Nine spin-polarized electrons on Haldane's sphere at 2l = 12 with Coulomb repulsion in the n = 1 level

N = 9 spin-polarized electrons share the 13 orbitals of one Landau level on a sphere, a finite shell with l = 6. That is the value 2l = (5/3) N − 3 of the Read–Rezayi ν = 3/5 state. With n_m the number of pairs of angular momentum 2l − m (m odd), and Haldane's pseudopotentials V_m as coefficients,
H = 0.5194 n₁ + 0.4209 n₃ + 0.3243 n₅ + 0.2848 n₇ + 0.2649 n₉ + 0.2555 n₁₁.
These are the rounded values for 1/r (in units of e²/εℓ) in the n = 1 Landau level, with r the chord in magnetic lengths ℓ and radius √5. There is no neutralizing background. Bound the ground-state energy E.

Bounds are rounded outwards (lower ones down, upper ones up), and the certificate's constant down. Gaps come from the printed numbers.

The 6 numbers n_m ≥ 0 sum to 36. Spread evenly over the pair states they give 14.1053, the mean energy of all 715 states. The occupations 1110001111110 of the L_z orbitals give E ≤ 13.8804. An unrestricted determinant (60 ms) gives E ≤ 13.8332. The best vector in 43 occupation states (10 ms) gives E ≤ 13.7557. Gaps to the best upper bound are given as shares of the 0.3496 gained below that mean.

Minimizing ⟨H⟩ over mean n_m, under conditions that every state obeys, bounds E from below. The rank-k density multipole has the square G_k = 9 + 2 Σ R_k(m) n_m ≥ 0, where the 6j symbol in R_k(m) = 13(−1)^m{6 6 12−m; 6 6 k} makes it a polynomial in x = (12 − m)(13 − m)/84 − 1: R₁ = x, R₂ = (84 x² + x − 28)/55. The four holes form h_m = n_m − (5/13) w_m ≥ 0 pairs in a channel of w_m states, so n₁ ≥ 115/13, n₃ ≥ 95/13, n₅ ≥ 75/13 and so on.
With G₁ alone, the minimum 13.2920 has n₁ = 315/38 and n₅ ≈ 27.71, where R₁ ≈ 0.571, −0.333 and G₁ = 0. Dually, with rounded multipliers, every V_m ≥ 0.3961 + 0.2156 R₁, and Σ R_k n_m ≥ −4.5, so E ≥ 36·0.3961 − 4.5·0.2156 ≥ 13.2894.
With G₁ and G₂ alone, the minimum 13.5251 has n₁ = 693/65, n₅ = 22 and n₁₁ = 217/65, where R₂ ≈ 0, −0.345, 0.929 and G₁ = G₂ = 0. Dually, again with rounded multipliers, every V_m ≥ 0.4061 + 0.1981 R₁ + 0.0460 R₂, so E ≥ 36·0.4061 − 4.5·0.2441 ≥ 13.5211.
With G₁, …, G₅ alone, the minimum 13.6635 has n₁ ≈ 9.53, n₃ = 72/13, n₅ ≈ 12.26, n₇ ≈ 5.49 and n₉ ≈ 3.18, where R₅ ≈ −0.370, 0.263, −0.377, 0.211, 0.325 and G₁ = G₂ = G₄ = G₅ = 0.
With G₁, …, G₁₀ alone, the minimum 13.6645 has n₁ ≈ 9.52, n₃ ≈ 5.58, n₅ ≈ 12.15, n₇ ≈ 5.65, n₉ ≈ 3.03 and n₁₁ ≈ 0.0634, where R₉ ≈ −0.006, −0.139, −0.389, 0.263, −0.143, 0.071 and G₁ = G₂ = G₄ = G₅ = G₉ = 0.
Each row gives the bound, and the multipole that its minimum violates most, both from unrounded n_m.
conditions | E ≥ | gap | worst multipole | time
G_k, k ≤ 1 | 13.2920 | 133% | G₅ = −18 | <1 ms
G_k, k ≤ 2 | 13.5251 | 66% | G₅ = −20 | <1 ms
G_k, k ≤ 3 | 13.5251 | 66% | G₅ = −20 | <1 ms
G_k, k ≤ 4 | 13.5251 | 66% | G₅ = −20 | <1 ms
G_k, k ≤ 5 | 13.6635 | 26% | G₉ = −0.21 | <1 ms
G_k, k ≤ 6 | 13.6635 | 26% | G₉ = −0.21 | <1 ms
G_k, k ≤ 8 | 13.6635 | 26% | G₉ = −0.21 | <1 ms
G_k, k ≤ 10 | 13.6645 | 26% | all ≥ 0 | <1 ms
all G_k, holes | 13.7118 | 13% | all ≥ 0 | 2 ms
Onsager's choice, subtracting the potential's own multipole expansion, gives 13.1067 (gap 186%).

A rounded certificate for the full linear program subtracts
0.1022 G₁ + 0.0057 G₅ + 0.0131 G₉ + 0.0333 h₉ + 0.0536 h₁₁
from H, leaving the constant −0.937500 and pair energies ≥ 0.406841. So E ≥ 36·0.406841 − 0.937500 ≥ 13.7087. The best trial state's excess of 0.0470 over that sits, by unrounded values, in G₉ (45%), G₅ (32%) and h₉ (14%), with the other 9% in smaller terms. The unrounded certificate, which isn't printed, proves the stronger 13.7118.

For cubic O, O†O + OO† has no three-body part, so it constrains the n_m too. Its positivity for O = a†a†a† (T1: 13 blocks up to 2×2, 20 ms) leaves the bound as it is. Adding O = a†a†a (T2: 17 blocks up to 6×6, 50 ms) gives 13.7480 (gap 2.2%). In all, 13.7480 ≤ E ≤ 13.7557, with the lower bound from the run with T2, whose own certificate isn't printed.

The mean n_m at each optimum, and the structure factor from all the unrounded n_m (uncertified):
m | x | spread evenly | linear program | + T1, T2 | best trial
1 | 0.57 | 10.62 | 8.98 | 9.06 | 8.85
3 | 0.07 | 8.77 | 7.33 | 7.95 | 8.50
5 | −0.33 | 6.92 | 11.19 | 9.64 | 9.17
7 | −0.64 | 5.08 | 4.65 | 5.23 | 5.42
9 | −0.86 | 3.23 | 2.69 | 2.97 | 2.89
11 | −0.98 | 1.38 | 1.15 | 1.15 | 1.17
G_k/9 for k = 1, …, 12, linear program: 0, 0.04, 0.96, 0.47, 0, 0.55, 0.82, 0.37, 0, 0.08, 0.31, 0.42.
+ T1, T2: 0.00, 0.14, 0.81, 0.43, 0.21, 0.49, 0.62, 0.36, 0.14, 0.15, 0.26, 0.39.
Best trial: 0.00, 0.11, 0.79, 0.47, 0.30, 0.49, 0.52, 0.34, 0.18, 0.16, 0.27, 0.39.

Adding ⟨H⟩ ≤ 13.7558 (just above the upper bound) and extremizing each quantity proves that every ground state has 8.84 ≤ ⟨n₁⟩ ≤ 9.47, 7.35 ≤ ⟨n₃⟩ ≤ 8.54, 6.73 ≤ ⟨G₃⟩ ≤ 7.34 and G₁ ≤ 0.0879. As L(L + 1) = 42 G₁ and no level has L = 1, its angular momentum is L = 0, out of a possible 18.